A lower bound worked in full for methanethiol (CH₃SH) with C–H1 and C–H3 at 1.9 Å, (4e, 4o)

The model geometry is Cs, with these bond lengths in Å: C–S 1.81; C–H1, C–H3 1.09; C–H2 1.09; S–H4 1.35. Angles: H2–C–S 106°, H1–C–S 112°, H4–S–C 97°. Dihedrals: H1–C–S–H4 62°, H2–C–S–H4 180°. From there C–H1 and C–H3 are set to 1.9 Å, the pieces moving rigidly. H is the Coulomb Hamiltonian of 4 electrons in the 4 natural orbitals of a ¹A′ CASSCF/def2-SVP solution, with 11 inner orbitals (9 a′, 2 a″) kept full.

Orbitals (Cs labels; main atomic weights):
1 (a′): σ(C–H1, C–H3); H1/H3 1s 43%, C 2p 38%
2 (a″): σ(C–H1, C–H3); H1/H3 1s 57%, C 2p 41%
3 (a′): σ*(C–H1, C–H3); H1/H3 1s 57%, C 2p 26%
4 (a″): σ*(C–H1, C–H3); C 2p 54%, H1/H3 1s 43%

With E_pq = Σ_σ a†_pσ a_qσ, and leaving out the constant energy of the nuclei and inner orbitals, H = Σ h_pq E_pq + ½ Σ (pq|rs)(E_pq E_rs − δ_qr E_ps). The integrals below, rounded to whole millihartrees (mEh), define this finite model, whose lower bounds say nothing about the continuum. Those not related to them by permutation symmetry are zero.
h₁₁ = −1535, h₂₂ = −1387, h₃₃ = −1269, h₄₄ = −1213, h₁₃ = 171, h₂₄ = 114
(11|11) = 420, (22|22) = 367, (33|33) = 423, (44|44) = 433, (11|22) = 370, (11|33) = 410, (11|44) = 391, (22|33) = 374, (22|44) = 381, (33|44) = 398
(12|12) = 97, (13|13) = 121, (14|14) = 47, (23|23) = 82, (24|24) = 113, (34|34) = 99
(11|13) = −72, (11|24) = −37, (12|14) = 29, (12|23) = 63, (12|34) = 93, (13|22) = −15, (13|24) = 98, (13|33) = −47, (13|44) = −55, (14|23) = 58, (14|34) = 33, (22|24) = −16, (23|34) = 66, (24|33) = −12, (24|44) = −63

Enclose its lowest singlet energy E by a trial state and a certificate short enough to check.

Energy bounds are rounded outwards (lower ones down, upper ones up), and floors on eigenvalues and the certificate's constant are rounded down. Gaps come from the printed energies.

The determinant Φ with occupations |2200⟩ has E₀ = 2h₁₁ + 2h₂₂ + (11|11) + (22|22) + 4(11|22) − 2(12|12) = −3771. These orthogonal functions have its spin:
E₃₁E₄₂Φ, with squared norm 4 and coupling to Φ 4(13|24) − 2(14|23) = 276
E₃₂²Φ/2, with coupling to Φ (23|23) = 82, lies −2h₂₂ + 2h₃₃ − (22|22) + (33|33) − 4(11|22) + 4(11|33) + 2(12|12) − 2(13|13) = 404 above it
E₃₁²Φ/2, with coupling to Φ (13|13) = 121
E₄₂²Φ/2, with coupling to Φ (24|24) = 113
E₄₁²Φ/2, with coupling to Φ (14|14) = 47
On Φ and these, H − E₀ has the lower triangle [0; 276, 3050; 82, −302, 404; 121, 206, 97, 581; 113, 206, 99, 0, 598; 47, −302, 0, 99, 97, 669]. The coefficients 1, −0.09, −0.19, −0.12, −0.1, −0.07 give E ≤ −3771 − 76.9157/1.0978 ≤ −3841.06. Full CI, which is numerically exact, gives E ≤ −3877.915, so the correlation energy E₀ − E is 106.915 mEh.

On 4 electrons, H is a sum over pairs of K = (h + h′)/3 + v, where h and h′ act on the pair's two electrons and v is their repulsion. A singlet has on average 3 singlet and 3 triplet pairs. Each costs at least K's lowest eigenvalue for its spin (the D condition). The normalized pair 11 has 2×(−1535)/3 + 420 = −603.3, and 12 has (−1535 − 1387)/3 + 370 ± 97. Here are K's blocks, as rounded lower triangles, each with a floor on its eigenvalues that was proved by exact elimination.
Singlet 11, 13, 22, 24, 33, 44: [−603.3; −21.2, −403.7; 97.0, 89.1, −557.7; 41.0, 151.0, 31.1, −372.7; 121.0, 14.1, 82.0, 93.3, −423.0; 47.0, 46.7, 113.0, −35.4, 99.0, −375.7] ≥ −712.1
Singlet 12, 14, 23, 34: [−507.0; 30.0, −478.0; 105.0, 191.0, −429.3; 156.0, 35.0, 92.0, −330.3] ≥ −663.7
Triplet 12, 14, 23, 34: [−701.0; −28.0, −572.0; 21.0, −5.0, −593.3; 40.0, −31.0, 40.0, −528.3] ≥ −714.4
Triplet 13, 24: [−645.7; 35.0, −598.7] ≥ −664.4
So E ≥ −3×712.1 − 3×714.4 = −4279.5, a gap of 376% of the correlation energy.

Holes give the Q condition. The full shell has the Fock elements F₁₁ = −1535 + 420 + 2×370 − 97 + 2×410 − 121 + 2×391 − 47 = 962, F₂₂ = −1387 + 367 + 2×370 − 97 + 2×374 − 82 + 2×381 − 113 = 938, F₃₃ = −1269 + 423 + 2×410 − 121 + 2×374 − 82 + 2×398 − 99 = 1216, F₄₄ = −1213 + 433 + 2×391 − 47 + 2×381 − 113 + 2×398 − 99 = 1301, F₁₃ = −184 and F₂₄ = −158, and the energy tr(h + F) = −987. Its 4 holes have −F for h and the same repulsion, and form 3 singlet and 3 triplet pairs.
Singlet 11, 13, 22, 24, 33, 44: [−221.3; −15.1, −195.0; 97.0, 89.1, −258.3; 41.0, 151.0, 51.9, −252.3; 121.0, 20.3, 82.0, 93.3, −387.7; 47.0, 46.7, 113.0, −14.6, 99.0, −434.3] ≥ −550.7
Singlet 12, 14, 23, 34: [−166.3; 44.7, −316.3; 109.3, 191.0, −262.0; 156.0, 39.3, 106.7, −342.0] ≥ −495.2
Triplet 12, 14, 23, 34: [−360.3; −13.3, −410.3; 16.7, −5.0, −426.0; 40.0, −26.7, 25.3, −540.0] ≥ −555.7
Triplet 13, 24: [−437.0; 35.0, −478.3] ≥ −498.4
So E ≥ −987 − 3×550.7 − 3×555.7 = −4306.2, a gap of 401%.

Subtracting squares first does better. Let γ_pq = ⟨E_pq⟩ and Γ_pq,rs = Σ_στ ⟨a†_pσ a†_qτ a_sτ a_rσ⟩ = Γ_qp,sr = Γ_rs,pq in a real state, so that ⟨H⟩ = Σ h_pq γ_pq + ½ Σ (pr|qs) Γ_pq,rs. ‖B‖² is ⟨B†B⟩ summed over any spin components, P†_pq = a†_p↑a†_q↓ + a†_q↑a†_p↓ (one term if p = q), and T†_pq creates a normalized triplet pair.
s₁ = ‖P†₁₂ + 0.71P†₂₃ + 0.46P†₁₄ + 0.32P†₃₄‖² = 3.6362 − 1.2116γ₁₁ − 1.5041γ₂₂ − 0.6065γ₃₃ − 0.314γ₄₄ − 1.7144γ₁₃ − 1.3744γ₂₄ + Γ₁₂,₁₂ + Γ₁₂,₂₁ + 0.2116Γ₁₄,₁₄ + 0.2116Γ₁₄,₄₁ + 0.5041Γ₂₃,₂₃ + 0.5041Γ₂₃,₃₂ + 0.1024Γ₃₄,₃₄ + 0.1024Γ₃₄,₄₃ + 0.92Γ₁₂,₁₄ + 1.42Γ₁₂,₂₃ + 1.42Γ₁₂,₃₂ + 0.64Γ₁₂,₃₄ + 0.92Γ₁₂,₄₁ + 0.64Γ₁₂,₄₃ + 0.6532Γ₁₄,₂₃ + 0.6532Γ₁₄,₃₂ + 0.2944Γ₁₄,₃₄ + 0.2944Γ₁₄,₄₃ + 0.4544Γ₂₃,₃₄ + 0.4544Γ₂₃,₄₃
s₂ = ‖P†₁₁ + 0.88P†₂₂ + 0.38P†₃₃ + 0.24P†₄₄‖² = 1.9764 − γ₁₁ − 0.7744γ₂₂ − 0.1444γ₃₃ − 0.0576γ₄₄ + 0.5Γ₁₁,₁₁ + 0.3872Γ₂₂,₂₂ + 0.0722Γ₃₃,₃₃ + 0.0288Γ₄₄,₄₄ + 0.88Γ₁₁,₂₂ + 0.38Γ₁₁,₃₃ + 0.24Γ₁₁,₄₄ + 0.3344Γ₂₂,₃₃ + 0.2112Γ₂₂,₄₄ + 0.0912Γ₃₃,₄₄
s₃ = ‖E₁₃ + 0.75E₂₄ + 0.38E₃₁ + 0.34E₄₂‖² = 0.1444γ₁₁ + 0.1156γ₂₂ + γ₃₃ + 0.5625γ₄₄ + 1.1444Γ₁₃,₃₁ + 0.6781Γ₂₄,₄₂ + 0.76Γ₁₁,₃₃ + 1.25Γ₁₂,₃₄ + 1.7584Γ₁₄,₃₂ + 0.51Γ₂₂,₄₄
s₄ = ‖T†₁₃‖² = 3 − 1.5γ₁₁ − 1.5γ₃₃ + 0.5Γ₁₃,₁₃ − 0.5Γ₁₃,₃₁
s₅ = ‖P†₂₂ + 0.98P†₁₃ + 0.69P†₂₄ + 0.21P†₄₄‖² = 3.9171 − 0.9604γ₁₁ − 1.4761γ₂₂ − 0.9604γ₃₃ − 0.5202γ₄₄ − 1.6698γ₂₄ + 0.9604Γ₁₃,₁₃ + 0.9604Γ₁₃,₃₁ + 0.5Γ₂₂,₂₂ + 0.4761Γ₂₄,₂₄ + 0.4761Γ₂₄,₄₂ + 0.02205Γ₄₄,₄₄ + 1.96Γ₁₃,₂₂ + 1.3524Γ₁₃,₂₄ + 1.3524Γ₁₃,₄₂ + 0.4116Γ₁₃,₄₄ + 1.38Γ₂₂,₂₄ + 0.21Γ₂₂,₄₄ + 0.2898Γ₂₄,₄₄
s₆ = ‖E₁₄ + 0.67E₂₁ + 0.53E₄₃ + 0.46E₃₄‖² = 0.4489γ₁₁ + 0.2809γ₃₃ + 1.2116γ₄₄ + 0.4489Γ₁₂,₂₁ + Γ₁₄,₄₁ + 0.4925Γ₃₄,₄₃ + 1.34Γ₁₁,₂₄ + 0.6164Γ₁₃,₂₄ + 1.06Γ₁₃,₄₄ + 0.7102Γ₁₄,₂₃ + 0.92Γ₁₄,₄₃ + 0.4876Γ₃₃,₄₄
s₇ = ‖P†₁₄ − 0.82P†₁₂ + 0.61P†₂₃ − 0.23P†₃₄‖² = 4.1948 − 1.6724γ₁₁ − 1.0445γ₂₂ − 0.425γ₃₃ − 1.0529γ₄₄ + 1.4604γ₁₃ + 1.9206γ₂₄ + 0.6724Γ₁₂,₁₂ + 0.6724Γ₁₂,₂₁ + Γ₁₄,₁₄ + Γ₁₄,₄₁ + 0.3721Γ₂₃,₂₃ + 0.3721Γ₂₃,₃₂ + 0.0529Γ₃₄,₃₄ + 0.0529Γ₃₄,₄₃ − 1.64Γ₁₂,₁₄ − 1.0004Γ₁₂,₂₃ − 1.0004Γ₁₂,₃₂ + 0.3772Γ₁₂,₃₄ − 1.64Γ₁₂,₄₁ + 0.3772Γ₁₂,₄₃ + 1.22Γ₁₄,₂₃ + 1.22Γ₁₄,₃₂ − 0.46Γ₁₄,₃₄ − 0.46Γ₁₄,₄₃ − 0.2806Γ₂₃,₃₄ − 0.2806Γ₂₃,₄₃
s₈ = ‖E₂₃ + 0.29E₄₃ + 0.14E₃₂ + 0.13E₄₁‖² = 0.0169γ₁₁ + 0.0196γ₂₂ + 1.0841γ₃₃ + 0.0754γ₁₃ + 0.0169Γ₁₄,₄₁ + 1.0196Γ₂₃,₃₂ + 0.0841Γ₃₄,₄₃ + 0.26Γ₁₂,₄₃ + 0.0364Γ₁₃,₄₂ + 0.0754Γ₁₄,₄₃ + 0.28Γ₂₂,₃₃ + 0.58Γ₂₃,₃₄ + 0.0812Γ₂₄,₃₃
s₉ = ‖P†₂₂ − 0.89P†₁₁ + 0.21P†₄₄ − 0.12P†₃₃‖² = 1.8506 − 0.7921γ₁₁ − γ₂₂ − 0.0144γ₃₃ − 0.0441γ₄₄ + 0.39605Γ₁₁,₁₁ + 0.5Γ₂₂,₂₂ + 0.0072Γ₃₃,₃₃ + 0.02205Γ₄₄,₄₄ − 0.89Γ₁₁,₂₂ + 0.1068Γ₁₁,₃₃ − 0.1869Γ₁₁,₄₄ − 0.12Γ₂₂,₃₃ + 0.21Γ₂₂,₄₄ − 0.0252Γ₃₃,₄₄
s₁₀ = ‖P†₂₃ − 0.86P†₁₄ − 0.27P†₁₂ − 0.13P†₃₄‖² = 3.6588 − 0.8125γ₁₁ − 1.0729γ₂₂ − 1.0169γ₃₃ − 0.7565γ₄₄ + 0.3164γ₁₃ − 0.2044γ₂₄ + 0.0729Γ₁₂,₁₂ + 0.0729Γ₁₂,₂₁ + 0.7396Γ₁₄,₁₄ + 0.7396Γ₁₄,₄₁ + Γ₂₃,₂₃ + Γ₂₃,₃₂ + 0.0169Γ₃₄,₃₄ + 0.0169Γ₃₄,₄₃ + 0.4644Γ₁₂,₁₄ − 0.54Γ₁₂,₂₃ − 0.54Γ₁₂,₃₂ + 0.0702Γ₁₂,₃₄ + 0.4644Γ₁₂,₄₁ + 0.0702Γ₁₂,₄₃ − 1.72Γ₁₄,₂₃ − 1.72Γ₁₄,₃₂ + 0.2236Γ₁₄,₃₄ + 0.2236Γ₁₄,₄₃ − 0.26Γ₂₃,₃₄ − 0.26Γ₂₃,₄₃

In ⟨H⟩ − 80.4s₁ − 100.2s₂ − 70s₃ − 26.7s₄ − 56s₅ − 26s₆ − 13s₇ − 30s₈ − 2.5s₉ − s₁₀, these coefficients change:
constant: −3.6362×80.4 − 1.9764×100.2 − 3×26.7 − 3.9171×56 − 4.1948×13 − 1.8506×2.5 − 3.6588×1 ≥ −852.67
γ₁₁: −1535 + 1.2116×80.4 + 100.2 − 0.1444×70 + 1.5×26.7 + 0.9604×56 − 0.4489×26 + 1.6724×13 − 0.0169×30 + 0.7921×2.5 + 0.8125×1 ≈ −1241.31
γ₂₂: −1387 + 1.5041×80.4 + 0.7744×100.2 − 0.1156×70 + 1.4761×56 + 1.0445×13 − 0.0196×30 + 2.5 + 1.0729×1 ≈ −1097.34
γ₃₃: −1269 + 0.6065×80.4 + 0.1444×100.2 − 70 + 1.5×26.7 + 0.9604×56 − 0.2809×26 + 0.425×13 − 1.0841×30 + 0.0144×2.5 + 1.0169×1 ≈ −1215.18
γ₄₄: −1213 + 0.314×80.4 + 0.0576×100.2 − 0.5625×70 + 0.5202×56 − 1.2116×26 + 1.0529×13 + 0.0441×2.5 + 0.7565×1 ≈ −1209.17
γ₁₃: 342 + 1.7144×80.4 − 1.4604×13 − 0.0754×30 − 0.3164×1 ≈ 458.27
γ₂₄: 228 + 1.3744×80.4 + 1.6698×56 − 1.9206×13 + 0.2044×1 ≈ 407.25
Γ₁₁,₁₁: 210 − 0.5×100.2 − 0.39605×2.5 ≈ 158.91
Γ₁₂,₁₂: 370 − 80.4 − 0.6724×13 − 0.0729×1 ≈ 280.79
Γ₁₂,₂₁: 97 − 80.4 − 0.4489×26 − 0.6724×13 − 0.0729×1 ≈ −3.89
Γ₁₃,₁₃: 410 − 0.5×26.7 − 0.9604×56 ≈ 342.87
Γ₁₃,₃₁: 121 − 1.1444×70 + 0.5×26.7 − 0.9604×56 ≈ 0.46
Γ₁₄,₁₄: 391 − 0.2116×80.4 − 13 − 0.7396×1 ≈ 360.25
Γ₁₄,₄₁: 47 − 0.2116×80.4 − 26 − 13 − 0.0169×30 − 0.7396×1 ≈ −10.26
Γ₂₂,₂₂: 183.5 − 0.3872×100.2 − 0.5×56 − 0.5×2.5 ≈ 115.45
Γ₂₃,₂₃: 374 − 0.5041×80.4 − 0.3721×13 − 1 ≈ 327.63
Γ₂₃,₃₂: 82 − 0.5041×80.4 − 0.3721×13 − 1.0196×30 − 1 ≈ 5.05
Γ₂₄,₂₄: 381 − 0.4761×56 ≈ 354.34
Γ₂₄,₄₂: 113 − 0.6781×70 − 0.4761×56 ≈ 38.87
Γ₃₃,₃₃: 211.5 − 0.0722×100.2 − 0.0072×2.5 ≈ 204.25
Γ₃₄,₃₄: 398 − 0.1024×80.4 − 0.0529×13 − 0.0169×1 ≈ 389.06
Γ₃₄,₄₃: 99 − 0.1024×80.4 − 0.4925×26 − 0.0529×13 − 0.0841×30 − 0.0169×1 ≈ 74.73
Γ₄₄,₄₄: 216.5 − 0.0288×100.2 − 0.02205×56 − 0.02205×2.5 ≈ 212.32
Γ₁₁,₂₂: 97 − 0.88×100.2 + 0.89×2.5 ≈ 11.05
Γ₁₁,₂₄: 58 − 1.34×26 = 23.16
Γ₁₁,₃₃: 121 − 0.38×100.2 − 0.76×70 − 0.1068×2.5 ≈ 29.46
Γ₁₁,₄₄: 47 − 0.24×100.2 + 0.1869×2.5 ≈ 23.42
Γ₁₂,₁₄: −74 − 0.92×80.4 + 1.64×13 − 0.4644×1 ≈ −127.11
Γ₁₂,₂₃: 126 − 1.42×80.4 + 1.0004×13 + 0.54×1 ≈ 25.38
Γ₁₂,₃₂: −30 − 1.42×80.4 + 1.0004×13 + 0.54×1 ≈ −130.62
Γ₁₂,₃₄: 196 − 0.64×80.4 − 1.25×70 − 0.3772×13 − 0.0702×1 ≈ 52.07
Γ₁₂,₄₁: 58 − 0.92×80.4 + 1.64×13 − 0.4644×1 ≈ 4.89
Γ₁₂,₄₃: 116 − 0.64×80.4 − 0.3772×13 − 0.26×30 − 0.0702×1 ≈ 51.77
Γ₁₃,₂₂: 126 − 1.96×56 = 16.24
Γ₁₃,₂₄: 186 − 1.3524×56 − 0.6164×26 ≈ 94.24
Γ₁₃,₄₂: 116 − 1.3524×56 − 0.0364×30 ≈ 39.17
Γ₁₃,₄₄: 66 − 0.4116×56 − 1.06×26 ≈ 15.39
Γ₁₄,₂₃: 186 − 0.6532×80.4 − 0.7102×26 − 1.22×13 + 1.72×1 ≈ 100.88
Γ₁₄,₃₂: 196 − 0.6532×80.4 − 1.7584×70 − 1.22×13 + 1.72×1 ≈ 6.25
Γ₁₄,₃₄: −110 − 0.2944×80.4 + 0.46×13 − 0.2236×1 ≈ −127.91
Γ₁₄,₄₃: 66 − 0.2944×80.4 − 0.92×26 + 0.46×13 − 0.0754×30 − 0.2236×1 ≈ 21.9
Γ₂₂,₂₄: −32 − 1.38×56 = −109.28
Γ₂₂,₃₃: 82 − 0.3344×100.2 − 0.28×30 + 0.12×2.5 ≈ 40.39
Γ₂₂,₄₄: 113 − 0.2112×100.2 − 0.51×70 − 0.21×56 − 0.21×2.5 ≈ 43.85
Γ₂₃,₃₄: 132 − 0.4544×80.4 + 0.2806×13 − 0.58×30 + 0.26×1 ≈ 81.97
Γ₂₃,₄₃: −24 − 0.4544×80.4 + 0.2806×13 + 0.26×1 ≈ −56.63
Γ₂₄,₃₃: 132 − 0.0812×30 ≈ 129.56
Γ₂₄,₄₄: −126 − 0.2898×56 ≈ −142.23
Γ₃₃,₄₄: 99 − 0.0912×100.2 − 0.4876×26 + 0.0252×2.5 ≈ 77.25
Sharing each, unrounded, among its equal moments gives new integrals, and a new K.
Singlet 11, 13, 22, 24, 33, 44: [−509.72; 6.19, −475.50; 11.05, 11.48, −500.66; 16.38, 66.71, 18.72, −375.63; 29.46, 41.55, 40.39, 91.62, −401.63; 23.42, 10.88, 43.85, −4.58, 77.25, −381.47] ≥ −518.14
Singlet 12, 14, 23, 34: [−502.65; 6.76, −466.84; 23.76, 53.57, −438.16; 51.92, 23.37, 80.55, −344.32] ≥ −518.17
Triplet 12, 14, 23, 34: [−494.88; 1.87, −446.32; 1.62, 47.31, −448.25; 0.15, 1.47, 1.43, −493.79] ≥ −495.01
Triplet 13, 24: [−476.42; 27.53, −453.37] ≥ −494.75
So E ≥ −852.67 − 3×518.17 − 3×495.01 = −3892.21, a gap of 13%, and with the short trial state −3892.21 ≤ E ≤ −3841.06.

What each square buys, with the weights optimized afresh each time:
square | E ≥ with those up to it | E ≥ with all but it
s₁ | −4134 | −4079
s₂ | −4060.2 | −4035.8
s₃ | −3974.0 | −4016.6
s₄ | −3949.8 | −3917.8
s₅ | −3923.9 | −3942.6
s₆ | −3910.2 | −3913.5
s₇ | −3897.6 | −3908.8
s₈ | −3893.0 | −3897.5
s₉ | −3892.1 | −3893.0
s₁₀ | −3891.9 | −3892.1

A semidefinite program over all squares of aa, a†a† and a†a (DQG) certifies −3880.06 (a gap of 2.0%, in 0.01 s). Adding T1 and T2′, the sums of two squares of cubic operators whose three-electron terms cancel, gives −3877.942 (a gap of 0.025%, in 0.04 s).